Barta's bound for the XXZ model on a 12-site fragment of the simple cubic lattice

For 12 spins 1/2, H = Σ (SᵢˣSⱼˣ + SᵢʸSⱼʸ + 0.5 SᵢᶻSⱼᶻ) over 16 bonds: 1–2, 1–7, 2–3, 2–8, 3–9, 4–5, 4–7, 5–6, 5–8, 6–9, 7–8, 8–9, 8–10, 8–11, 10–12, 11–12. Bound the lowest energy E with total Sᶻ = 0, and the step from E to the lowest energy with Sᶻ = 1.

Bounds are rounded outwards (lower ones down, upper ones up) unless marked “about”, and the stars' minima are rounded down. Errors and the step's range come from the printed bounds.

Rotating the sublattice {1,3,4,6,8,12} by π about z (Marshall) makes every exchange element −1/2, so E ≥ min Hψ/ψ for any ψ > 0 on the 924 configurations with 6 spins down. If a counts antiparallel bonds, ψ = 1 has Hψ/ψ = 2 − 0.75a. As a is at most 16 and averages 16×2×6×6/(12×11) = 96/11, −10 ≤ E ≤ −4.545.

Take ψ = tᵃ with t = 1.24. Exchanging an antiparallel bond's spins adds −½t^(the change in a) to the diagonal energy. The worst configuration at each a:
a | configurations | down spins of the worst | Hψ/ψ
16 | 2 | {2,5,7,9,10,11} | −2 − ½(2t⁻² + 8t⁻³ + 2t⁻⁶ + 4t⁻⁷) ≥ −5.468
14 | 4 | {1,3,4,6,8,10} | −1.5 − ½(t² + t⁻² + 8t⁻³ + 4t⁻⁵) ≥ −5.375
13 | 16 | {2,3,5,7,10,11} | −1.25 − ½(t³ + 2t⁻¹ + 2t⁻² + 4t⁻³ + 2t⁻⁴ + 2t⁻⁵) ≥ −5.474
12 | 42 | {1,3,4,6,10,11} | −1 − ½(2t² + 8t⁻¹ + 2t⁻²) ≥ −6.414
11 | 96 | {1,3,4,5,10,11} | −0.75 − ½(4t + 2 + 3t⁻¹ + 2t⁻²) ≥ −6.091
10 | 108 | {2,5,7,8,9,10} | −0.5 − ½(t⁶ + t² + 8t⁻¹) ≥ −6.313
9 | 208 | {2,5,7,8,10,11} | −0.25 − ½(t⁷ + 2t + 2 + 4t⁻¹) ≥ −6.357
8 | 244 | {1,2,5,8,10,11} | −½(t⁵ + 2t³ + 3t + 2) ≥ −6.233
7 | 104 | {1,2,5,7,8,10} | 0.25 − ½(t⁵ + t⁴ + t³ + t² + 2t + t⁻¹) ≥ −5.764
6 | 76 | {1,2,7,8,10,11} | 0.5 − ½(2t⁵ + 2t³ + 2) ≥ −5.339
5 | 24 | {1,2,4,5,7,8} | 0.75 − ½(3t³ + 2t²) ≥ −3.648
So E ≥ −6.414. Raising t worsens the row a = 9, and lowering it a = 12. Numerically, those values of a hold 15% and 14% of the true state's weight.

For comparison, a star of d bonds with Sᶻ = m has its lowest level at −Δ/4 − ½√((d+1)²/4 + (Δ² − 1)m²) if |m| ≤ (d − 1)/2, where Δ = 0.5 is the zz coupling. Its polarized states, at Δd/4, lie higher. H is the sum of the stars of 2 and 6 bonds around {1,3,4,6,8,12}, with the minima −0.125 − ½√(1.5² − 0.75×0.5²) and −0.125 − ½√(3.5² − 0.75×0.5²), so E ≥ −5×0.844 − 1.862 = −6.082.

The eigenvector certifies −5.41504 ≤ E ≤ −5.41503. Barta's and Rayleigh's bounds, each optimized, with parameters counted after symmetry and errors relative to that upper end:
  tᵃ (1 parameter): −6.409 (18%) and −5.210 (3.8%)
  a factor per bond (4 parameters): −5.828 (7.6%) and −5.346 (1.3%)
  + pairs at distance 2 (10 parameters): −5.564 (2.8%) and −5.4074 (0.14%)
  + all pairs (11 parameters): −5.525 (2.0%) and −5.4087 (0.12%)
Rayleigh's best t is about 1.276, and at its unrounded value Barta's bound is about −6.8.

With 5 spins down, such functions give [−5.377, −5.192]. So by them alone the step lies between −5.377 + 5.4087 = 0.0317 and −5.192 + 5.525 = 0.333. That sector's eigenvector certifies [−5.20281, −5.20280], and the two eigenvectors narrow the difference to [0.21222, 0.21224].